Two bosons and an impurity in a one-dimensional trap

Two identical bosons A of mass 1 and an atom B of mass 2 move on a continuous line, each in a harmonic trap with ħ = ω = 1. Pairs repel by gδ(x − x′), with g(AA) = 10 and g(AB) = 10. E is the lowest level of even parity of the internal motion, without the centre of mass's ½.

Bounds are rounded outwards (lower ones down, upper ones up). Gaps come from the printed numbers.

In mass-scaled coordinates this is a plane oscillator, where a pair of reduced mass μ makes a δ line of strength γ = g√μ: 10√(1/2) = 7.0711 for AA and 10√(2/3) = 8.1650 for AB. Each ordering fills a wedge of angle φ, with cos²φ = (1/2) × (2/3)/1² = 1/3 (54.736°) for AAB and cos²φ = (2/3) × (2/3)/2² = 1/9 (70.529°) for ABA. Free levels are 1, 3, 3, 5, 5, 5, 7, 7, …, and hard cores on all three pairs give 1 + 180°/70.529° in ABA, so 1 ≤ E ≤ 3.553.

In the free state with (0, 0) quanta along and across AA, √π V = 7.0711 + 2 × 8.1650 ≈ 23.401, so first order estimates 1 + 23.401/√π = 14.203, beyond even the hard-core value.

Weinstein weakens each line by letting it act on only n Hermite modes. With G their free resolvent, each negative eigenvalue of 1/γ + G(ε) is a level lifted above ε. Take ε = 2.42 and the mode exp(−x²/2), which leaves 1.92 for the motion across. On one line G = Γ(−0.71)/2Γ(−0.21) = 0.3900. Between lines √π G = Σⱼ C(2j, j) 4⁻ʲ cos²ʲφ/(2j + 1 − ε):
AA and AB: −1/1.42 + (1/6)/0.58 + (1/24)/2.58 + (5/432)/4.58 + (35/10368)/6.58 + …, so the whole series gives G = −0.2243
AB and the other AB: −1/1.42 + (1/18)/0.58 + (1/216)/2.58 + (5/11664)/4.58 + 4.17×10⁻⁵/6.58 + …, so G = −0.3422.
On AA and the normalized sum of the AB modes (whose coupling to AA gains √2), 1/γ + G = [[0.1414 + 0.3900, −0.3172], [−0.3172, 0.1225 + 0.3900 − 0.3422]], with eigenvalues −0.014 and 0.716. Of one free level under 2.42, none can stay, so E ≥ 2.42. At 2.47, [[0.593, −0.276], [−0.276, 0.251]] lifts zero of one, too few.

Rayleigh–Ritz with polynomials in each wedge's polar coordinates gives upper bounds. Gaps are relative to the shift from 1, about 2.34.
n | trial functions | lower | upper | gap | time
1 | hard cores | 2.42 | 3.56 | 49% | 40 ms
2 | 15 | 3.309 | 3.349 | 1.7% | 50 ms
4 | 45 | 3.3369 | 3.3394 | 0.11% | 50 ms
8 | 91 | 3.33889 | 3.33931 | 0.018% | 70 ms
16 | 191 | 3.339212 | 3.339310 | 0.0042% | 0.13 s
32 | 305 | 3.339283 | 3.339310 | 0.0012% | 0.29 s
So 3.339283 ≤ E ≤ 3.339310. Eight modes give 2.519 without AA (whose trial ⟨V⟩ is 0.018) and 1.850 without AB (whose trial ⟨V⟩ is 0.222).

The same methods enclose the other low levels of this symmetry.
level | free | bounds (lower at n = 8) | all cores hard
second | 3 | [3.920754, 3.920805] | 1 + 180°/54.736° ≈ 4.289 in AAB
third | 3 | [5.2852, 5.2871] | 3 + 180°/70.529° ≈ 5.552 in ABA
fourth | 5 | [5.86958, 5.86977] | 3 + 180°/54.736° ≈ 6.289 in AAB
fifth | 5 | [7.020742, 7.020744] | 5 + 180°/70.529° ≈ 7.552 in ABA
sixth | 5 | [7.2349, 7.2403] | 1 + 360°/54.736° ≈ 7.577 in AAB

Scaling all couplings:
g(AA), g(AB) | lower at n = 16 | upper
1, 1 | 1.95014 | 1.95038
5, 5 | 3.08559 | 3.08586
20, 20 | 3.452284 | 3.452325
100, 100 | 3.533103 | 3.533118